Stability against breakup of charges (+2, −3, −2, +3) of masses (10, 10, 5, 1)

Four point charges move in continuous three-dimensional space, with H = Σ pᵢ²/2mᵢ + Σᵢ<ⱼ qᵢqⱼ/rᵢⱼ and ħ = 1. Particles 1 to 4 have charges +2, −3, −2, +3 and masses 10, 10, 5, 1. E is the bottom of the spectrum, at zero total momentum. Labels such as 12 name groups of particles. Is there a bound state, and by how much?

All bounds are rounded outwards (lower ones down, upper ones up), with T and the required −V rounded up. Percentages come from the printed numbers and, except the first trial function's, are rounded down.

By the HVZ theorem the continuum starts at the lowest breakup into two fragments. A trial energy proves binding only against lower bounds on those. A fragment with no attraction counts as 0, and a pair with attraction −g/r and ν = 1/mᵢ + 1/mⱼ has −g²/(2ν). Triples are bounded below by a verified local energy (Barta) or by their pairs. Upper bounds come from Gaussians or from their own breakups. Rounded outwards:
12: g = 6, ν = 0.2, energy −90
13: g = 4, ν = 0.3, energy [−26.667, −26.666]
24: g = 9, ν = 1.1, energy [−36.819, −36.818]
34: g = 6, ν = 1.2, energy −15
123: [−90.150, −90.000], not shown to be below its pair 12
124: [−94.763, −94.564], at least 5.0% below its pair 12
134: [−26.709, −26.666], not shown to be below its pair 13
234: [−36.874, −36.818], not shown to be below its pair 24

The breakups are:
fragments | their charges | energy
12 + 34 | −1, +1 | −105
124 + 3 | +2, −2 | [−94.763, −94.564]
123 + 4 | −3, +3 | [−90.150, −90.000]
13 + 24 | 0, 0 | [−63.486, −63.484]
234 + 1 | −2, +2 | [−36.874, −36.818]
134 + 2 | +3, −3 | [−26.709, −26.666]
14 + 23 | +5, −5 | 0
The lowest is 12 + 34. If the lowest breakup has oppositely charged fragments, their 1/r tail binds them. So it's enough to get below the breakups whose fragments aren't oppositely charged, which lie at or above −63.486 (13 + 24). The fragments 12 + 34 already do, so the system is bound whatever a trial function gives.

A first trial function is exp(−Σ aᵢⱼrᵢⱼ²), with a₁₂ = 250, a₁₃ = 1.2, a₂₄ = 0.71, a₃₄ = 6.9 and the rest zero. Its kinetic energy is (3/2)Σaν ≈ (3/2)(250 × 0.2 + 1.2 × 0.3 + 0.71 × 1.1 + 6.9 × 1.2) ≈ 89.1. Each ⟨1/r⟩ is √(8/(πΩ)), where Ω is the pair's resistance in a network of conductances aᵢⱼ: Ω₁₂ = 0.003993, Ω₁₃ = 0.5429, Ω₁₄ = 0.5780, Ω₂₃ = 0.5441, Ω₂₄ = 0.5787, Ω₃₄ = 0.1361. The potential energy is −6 × 25.25 − 4 × 2.166 + 6 × 2.099 + 6 × 2.163 − 9 × 2.098 − 6 × 4.326 ≈ −179.4. The total, about −90.3, is 14% short of −105.000.

Sums of such Gaussians, with every aᵢⱼ locally optimized as a random search adds terms, under a growing cap on their widths, give in ball arithmetic the upper bounds U. Margins are relative, and rounded down.
Gaussians | U | margin below −105.000 | seconds
1 | −90.3 | −14.0% | 0.03
3 | −102.9 | −2.00% | 0.1
8 | −105.9 | 0.857% | 0.4
20 | −106.706 | 1.62% | 1.1
60 | −106.920 | 1.82% | 3.0
200 | −106.937 | 1.84% | 12

U first passes −105.000 with eight Gaussians. The system is bound, by at least 1.93. A separate splitting of H into triples gives E ≥ −110.25, so the binding energy is at most 5.25.

In the last trial state (⟨1/r⟩ is rounded so as to raise the energy, and ⟨r⟩ is uncertified):
pairs | qᵢqⱼ | ⟨1/r⟩ | ⟨r⟩ | ⟨r⟩ of the pair alone
12 | −6 | 29.851 | 0.0504 | 0.0500
13 | −4 | 2.7889 | 0.463 | 0.113
14 | +6 | 3.0865 | 0.464 | –
23 | +6 | 2.7515 | 0.464 | –
24 | −9 | 3.1740 | 0.463 | 0.183
34 | −6 | 5.0115 | 0.297 | 0.300
Its potential energy is thus V ≤ −213.86, and its kinetic energy is found to be T ≤ 447.06/m₁ + 448.96/m₂ + 14.578/m₃ + 14.422/m₄. For other masses the same state, best dilated, gives E ≤ −V²/(4T). That proves binding if it's below each breakup whose fragments don't have opposite charges, since a 1/r tail binds any that do. For example:
change | T | E ≤ | those breakups ≥ | verdict
m₁ × 0.8 | 118.12 | −96.80 | −61.44 (13 + 24) | bound
m₁ × 1.25 | 97.999 | −116.67 | −65.39 (13 + 24) | bound
m₂ × 0.8 | 118.17 | −96.75 | −62.67 (13 + 24) | bound
m₂ × 1.25 | 97.961 | −116.72 | −64.17 (13 + 24) | bound
m₃ × 0.8 | 107.67 | −106.19 | −59.68 (13 + 24) | bound
m₃ × 1.25 | 106.36 | −107.50 | −67.59 (13 + 24) | bound
m₄ × 0.8 | 110.55 | −103.42 | −56.67 (13 + 24) | bound
m₄ × 1.25 | 104.06 | −109.87 | −71.67 (13 + 24) | bound
At the original masses it's enough that −V ≥ 211.94 > √(4 × 106.94 × 105.000). The repulsions add up to at most 35.03 and can only raise thresholds, so they could all be 5.4% stronger.